A spin-8 Bose gas with collision energies 0, 8, 2, 1, 1, 3, 2, 0, 2: bounds for all particle numbers

N bosons of spin f = 8 share one spatial mode, so each has 17 states. With n_F the number of pairs of total spin F = 0, 2, 4, 6, 8, 10, 12, 14, 16,
H = 8 n₂ + 2 n₄ + n₆ + n₈ + 3 n₁₀ + 2 n₁₂ + 2 n₁₆.
Bound the ground-state energy E_N for every N, and the energy per pair e = lim 2E_N/N².

Bounds are rounded outwards (lower ones down, upper ones up), and the certificate's constant and x_F terms down. Gaps and percentages come from the printed numbers.

The energy per pair is linear in the fractions x_F of pairs with each F, and any condensate bounds it from above. In one Zeeman state the x_F are squared Clebsch–Gordan coefficients, and the energies are about 2 for |8⟩, 1.032 for |7⟩, 1.498 for |6⟩, 1.885 for |5⟩, 1.579 for |4⟩, 1.496 for |3⟩, 1.608 for |2⟩, 2.305 for |1⟩ and 1.972 for |0⟩. The lowest has x = (0, 0, 0, 0, 0, 0, 0, 15/31, 16/31) and the energy 32/31. Among all superpositions of two Zeeman states, the following have the two lowest interior minima. The state √p |8⟩ + √(1 − p) |4⟩ has at most 2 p² + 1.5786 (1 − p)² + (284/279) p(1 − p), which is at most 1.132 at p = 0.418. The state √p |8⟩ + √(1 − p) |5⟩ has at most 2 p² + 1.8850 (1 − p)² + (28/31) p(1 − p), which is at most 1.196 at p = 0.481. A search over all 17 amplitudes finds nothing below the best of these, so e ≤ 1.033, with x ≈ (0, 0, 0, 0, 0, 0, 0, 0.484, 0.516).

For k = 1, …, 16, the rank-k multipole's square, N + 2 Σ R_k(F) n_F with the 6j symbol R_k(F) = 17{8 8 F; 8 8 k}, isn't negative. So G_k = Σ R_k(F) x_F ≥ −1/(N − 1), which tends to 0. Minimizing over the x_F under such conditions bounds e from below. Start from e ≥ 0 at x₀ = 1, and each time impose the violated one that gains most. Only the closest runners-up are named, and bounds come from the unrounded minima.
1. G₃ = (−1596 x₀ − 1211 x₂ − 469 x₄ + 301 x₆ + 714 x₈ + 505 x₁₀ − 231 x₁₂ − 735 x₁₄ + 784 x₁₆)/1596 is −1 there. Imposing G₃ ≥ 0 gives e ≥ 0.507, at x₈ = 35/69 and x₁₄ = 34/69. In its place, G₁ (which was −1.0) would give no gain, G₅ (which was −1.0) would give no gain and G₇ (which was −1.0) would give no gain.
2. G₄ = (8892 x₀ + 5421 x₂ − 217 x₄ − 3759 x₆ − 2466 x₈ + 1885 x₁₀ + 3081 x₁₂ − 2535 x₁₄ + 2704 x₁₆)/8892 is −0.281 there. Imposing G₄ ≥ 0 gives e ≥ 0.636, at x₀ ≈ 0.218, x₈ ≈ 0.637 and x₁₄ ≈ 0.145. In its place, G₁₁ (which was −0.15) would give 0.585, G₂ (which was −0.16) would give 0.583 and G₁ (which was −0.028) would give 0.525.
3. G₁₅ ≈ −x₀ − 0.1754 x₂ + 0.4561 x₄ + 0.3371 x₆ + 0.0952 x₈ + 0.0121 x₁₀ + 0.0006 x₁₂ + 1×10⁻⁵ x₁₄ + 3×10⁻⁸ x₁₆ is −0.157 there. Imposing G₁₅ ≥ 0 gives e ≥ 0.967, at x₀ ≈ 0.00001, x₈ ≈ 0.00002, x₁₄ ≈ 0.51612 and x₁₆ ≈ 0.48385. In its place, G₁₁ (which was −0.42) would give 0.958.
All 16 now hold. As Σ x_F = 1,
8 x₂ + 2 x₄ + x₆ + x₈ + 3 x₁₀ + 2 x₁₂ + 2 x₁₆ ≥ 0.9677 + 0.8639 G₃ + 1.999 G₄ + 2.103 G₁₅ + 6.838 x₂ + 0.3756 x₄ + 0.0054 x₆ + 1.3097 x₁₀ + 0.4633 x₁₂,
so for every N, 0.9677 N(N − 1) − 4.9659 N ≤ 2E_N ≤ (32/31) N(N − 1). This certificate is rounded.

Unrounded, the best condensate has, for k ≤ 8, G₁ ≈ 0.68, G₂ ≈ 0.27, G₃ ≈ 0.031, G₄ ≈ 0.019, G₅ ≈ 0.13, G₆ ≈ 0.21, G₇ ≈ 0.21, G₈ ≈ 0.15. With its energy rounded up to 1.033, the excess of 0.0653 over 0.9677 comes from the certificate's terms (multiplier times value in the unrounded state), led by 1.999·0.0190 for G₄ (58%) and 0.8639·0.0307 for G₃ (41%). The other 1% is rounding.

Any q of the bosons have at least the q-particle ground energy, so that energy per pair also bounds e. It can be taken for the plain H, or after subtracting the best multiples of the G_k.
q | levels | e ≥, plain | e ≥, with G_k | gap | time
2 | 9 | 0.000 | 0.967 | 9.3% | 2 ms
3 | 41 | 0.516 | 0.967 | 9.3% | 40 ms
4 | 177 | 0.564 | 0.967 | 9.3% | 0.2 s
Gaps are shares of 89/51 − 1.033, the gain over the mean pair energy. So 0.967 ≤ e ≤ 1.033. With the energy capped at that upper bound, the linear program proves that the optimal condensate has x₀ ≤ 0.024 and a spin per boson, √(72 G₁), of 5.08 to 7.01.

At finite N, the bounds on E_N are:
N | ≥ (same certificate) | ≥ (linear program at this N) | ≤ (diagonalization) | ≤ (condensate)
4 | −4.2 | 0.8 | 3.4 | 6.2
5 | −2.8 | 2.4 | 7.8 | 10.4
6 | −0.4 | 4.8 | 12.3 | 15.5
8 | 7.2 | 13.4 | 24.8 | 29.0